Choosing moments to bound the energy of 7-azaindole in the Hubbard model

The molecule is C₇H₆N₂, with the SMILES c1cnc2[nH]ccc2c1. Its nine heavy atoms, numbered in that order, have one π orbital each, and the 10 bonds are 1–2–…–9, 1–9 and 4–8. The Hamiltonian is H = −t Σ hᵢⱼ + Σ εᵢnᵢ + U Σ nᵢ↑nᵢ↓, where hᵢⱼ = Σσ (c†ᵢσ cⱼσ + h.c.) hops along a bond. Here t = 1 and U = 6, so energies are in units of t. The site energy εᵢ is −0.5 on nitrogen 3, −4.5 on nitrogen 5, and 0 elsewhere.

E₀ is the lowest energy of this finite lattice model with 10 π electrons. Which of 11 families of constraints raise a lower bound on it most cheaply?

Bounds are rounded outwards (lower ones down, upper ones up). Unless stated otherwise, gaps and percentages come from the printed numbers.

The Hückel levels are −4.939, −2.123, −1.476, −1.040, −0.653, 0.721, 1.013, 1.394 and 2.103, so 10 free electrons close a shell below a gap of 1.374, at a total of −20.46. With the interaction, the best determinant found, which breaks spin symmetry with |n↑ − n↓| up to 0.90, gives E₀ ≤ −6.5348, and a Lanczos vector of spin 0 over 15,876 determinants gives E₀ ≤ −7.4808. Their difference, 0.9460, serves as the correlation energy.

A ground state makes the matrix ⟨A†B⟩ positive semidefinite for A, B in any list of operators, and has ⟨A†(Σnᵢ − 10)⟩ = 0, so the least ⟨H⟩ under these conditions is a lower bound. The first list has 1, cᵢσ, nᵢ, nᵢ↑nᵢ↓, cᵢ↑cᵢ↓, the spins Sᵢ and their adjoints. Averaging over spin rotations leaves 270 unknown moments, and the bound is −14.4250. No state has the optimal moments found. They make atom 7 empty, single and double with probabilities p₀ = 0.000, p₁ = 1.000 and p₂ = 0.000, for which Cauchy–Schwarz limits √(⟨h₆₇⟩² + ⟨h₇₈⟩²) to √(8p₁)(√p₀ + √p₂) = 0.00, yet they have √(1.737² + 0.917²) = 1.96.

At atom 4 the equations of motion are
  [c₄↑, H] = −c₃↑ − c₅↑ − c₈↑ + 6n₄↓c₄↑,
  [n₄↓c₄↑, H] = 6n₄↓c₄↑ − (n₄↓c₃↑ − S⁻₄c₃↓ + c†₃↓c₄↑c₄↓) − (n₄↓c₅↑ − S⁻₄c₅↓ + c†₅↓c₄↑c₄↓) − (n₄↓c₈↑ − S⁻₄c₈↓ + c†₈↓c₄↑c₄↓).
They suggest some of these 11 candidates, each taken together with adjoints, spin-rotated images and i ↔ j:
- Hubbard operators: nᵢ↓cᵢ↑ on the 9 atoms
- bond hops: c†ᵢσ cⱼσ′ on the 10 bonds
- bond pairs: cᵢσ cⱼσ′ on the 10 bonds
- spin-dressed electrons: Sᶻᵢcⱼ↑ + S⁻ᵢcⱼ↓ on the 10 bonds
- pair-dressed holes: c†ⱼ↓cᵢ↑cᵢ↓ on the 10 bonds
- spin-3/2 operators: S⁺ᵢcⱼ↓ on the 10 bonds
- spin-dressed Hubbard operators: Sᶻᵢ(nⱼ↓ − ½)cⱼ↑ + S⁻ᵢ(nⱼ↑ − ½)cⱼ↓ on the 10 bonds
- distant spin dressings: Sᶻᵢcₖ↑ + S⁻ᵢcₖ↓ on the 13 pairs i, k two bonds apart
- distant pair dressings: c†ₖ↓cᵢ↑cᵢ↓ on the 13 pairs i, k two bonds apart
- two-site density matrices: ρ ⪰ 0 on the 10 bonds
- three-site density matrices: ρ ⪰ 0 on the 13 connected triples

Each round tries every candidate left. The table gives the share of the remaining gap that it closes, and in brackets the moments that it adds. Of those that close at least 2% and a third of the round's largest share, the best per added moment is kept. A row ends when its family is kept. We stop after six rounds. Figures for sets whose bounds aren't printed use unrounded values.

candidate | round 1 | round 2 | round 3 | round 4 | round 5 | round 6
Hubbard operators | 87% (108) | 78% (78)
bond hops | 82% (397) | 70% (377) | 5% (377) | 12% (338) | <0.1% (338) | 0% (338)
bond pairs | 58% (180) | 39% (160) | 3% (160) | <0.1% (147) | <0.1% (147) | 0% (147)
spin-dressed electrons | 0% (337) | 38% (307) | 55% (447)
pair-dressed holes | 56% (314) | 26% (294) | 6% (434) | 4% (703) | 4% (703) | 8% (985)
spin-3/2 operators | 0% (239) | 14% (219) | 0% (219) | 24% (128)
spin-dressed Hubbard operators | 0% (389) | 14% (359) | 42% (447) | 54% (651) | 43% (651)
distant spin dressings | 0% (506) | 22% (506) | 17% (625) | 44% (977) | 26% (927) | 37% (1298)
distant pair dressings | 2% (466) | 13% (466) | 1% (622) | 3% (974) | 5% (974) | 5% (1275)
two-site density matrices | 44% (30)
three-site density matrices | 85% (953) | 73% (923) | 31% (884) | 30% (741) | 7% (741) | 12% (650)

round | added | moments | largest block | seconds for the kept set | E₀ ≥ | gap/correlation energy
1 | two-site density matrices | 300 | 18 | 0.1 | −11.3977 | 414%
2 | Hubbard operators | 378 | 18 | 0.09 | −8.3499 | 92%
3 | spin-dressed electrons | 825 | 38 | 0.3 | −7.8752 | 42%
4 | spin-3/2 operators | 953 | 38 | 0.5 | −7.7793 | 32%
5 | spin-dressed Hubbard operators | 1604 | 58 | 1.5 | −7.6515 | 18%
6 | distant spin dressings | 2902 | 84 | 6.3 | −7.5882 | 11%

The spin-dressed electrons work together with the two-site density matrices: they raise the bound by under 0.001 in round 1, but by 1.506 in round 2. Once the Hubbard operators are in, the gain from three-site density matrices falls from 2.846 to 0.268. Leaving one family out of the final set multiplies its gap by 1.05 (two-site density matrices), 16 (Hubbard operators), 2.3 (spin-dressed electrons), 1.00 (spin-3/2 operators), 2.1 (spin-dressed Hubbard operators) and 1.59 (distant spin dressings).

Here are some uncertified moments of the optima found, beside the trial state's. Some spin correlations are left out.

moment | round 1 | round 2 | round 6 | trial state
⟨n₁⟩ | 1.000 | 1.013 | 1.003 | 1.002
⟨n₂⟩ | 1.000 | 1.009 | 0.996 | 0.995
⟨n₃⟩ | 1.027 | 1.043 | 1.036 | 1.034
⟨n₄⟩ | 1.035 | 1.020 | 1.020 | 1.018
⟨n₅⟩ | 1.858 | 1.853 | 1.871 | 1.882
⟨n₁↑n₁↓⟩ | 0.066 | 0.072 | 0.067 | 0.066
⟨n₂↑n₂↓⟩ | 0.066 | 0.071 | 0.064 | 0.063
⟨n₃↑n₃↓⟩ | 0.080 | 0.090 | 0.088 | 0.086
⟨n₄↑n₄↓⟩ | 0.069 | 0.084 | 0.097 | 0.095
⟨n₅↑n₅↓⟩ | 0.858 | 0.854 | 0.873 | 0.883
⟨h₁₂⟩ | 1.352 | 0.907 | 0.813 | 0.794
⟨h₁₉⟩ | 1.275 | 0.924 | 0.877 | 0.868
⟨h₂₃⟩ | 1.302 | 0.930 | 0.863 | 0.860
⟨h₃₄⟩ | 1.142 | 0.884 | 0.837 | 0.799
⟨h₄₅⟩ | 0.626 | 0.582 | 0.528 | 0.502
⟨S₁·S₂⟩ | – | – | −0.377 | −0.359
⟨S₁·S₉⟩ | – | – | −0.429 | −0.418
⟨S₂·S₃⟩ | – | – | −0.415 | −0.406
⟨S₃·S₄⟩ | – | – | −0.363 | −0.332

The mean occupations per one-electron orbital, each rounded on its own, are:

level | round 1 | round 2 | round 6 | trial state
−4.939 | 1.996 | 1.990 | 1.981 | 1.982
−2.123 | 1.970 | 1.841 | 1.744 | 1.731
−1.476 | 1.957 | 1.689 | 1.641 | 1.615
−1.040 | 1.951 | 1.548 | 1.559 | 1.550
−0.653 | 1.886 | 1.463 | 1.508 | 1.518
0.721 | 0.116 | 0.544 | 0.511 | 0.510
1.013 | 0.042 | 0.426 | 0.432 | 0.442
1.394 | 0.063 | 0.311 | 0.362 | 0.375
2.103 | 0.019 | 0.188 | 0.263 | 0.276

With the multipliers checked in interval arithmetic, the families kept give −7.5882 ≤ E₀ ≤ −7.4808.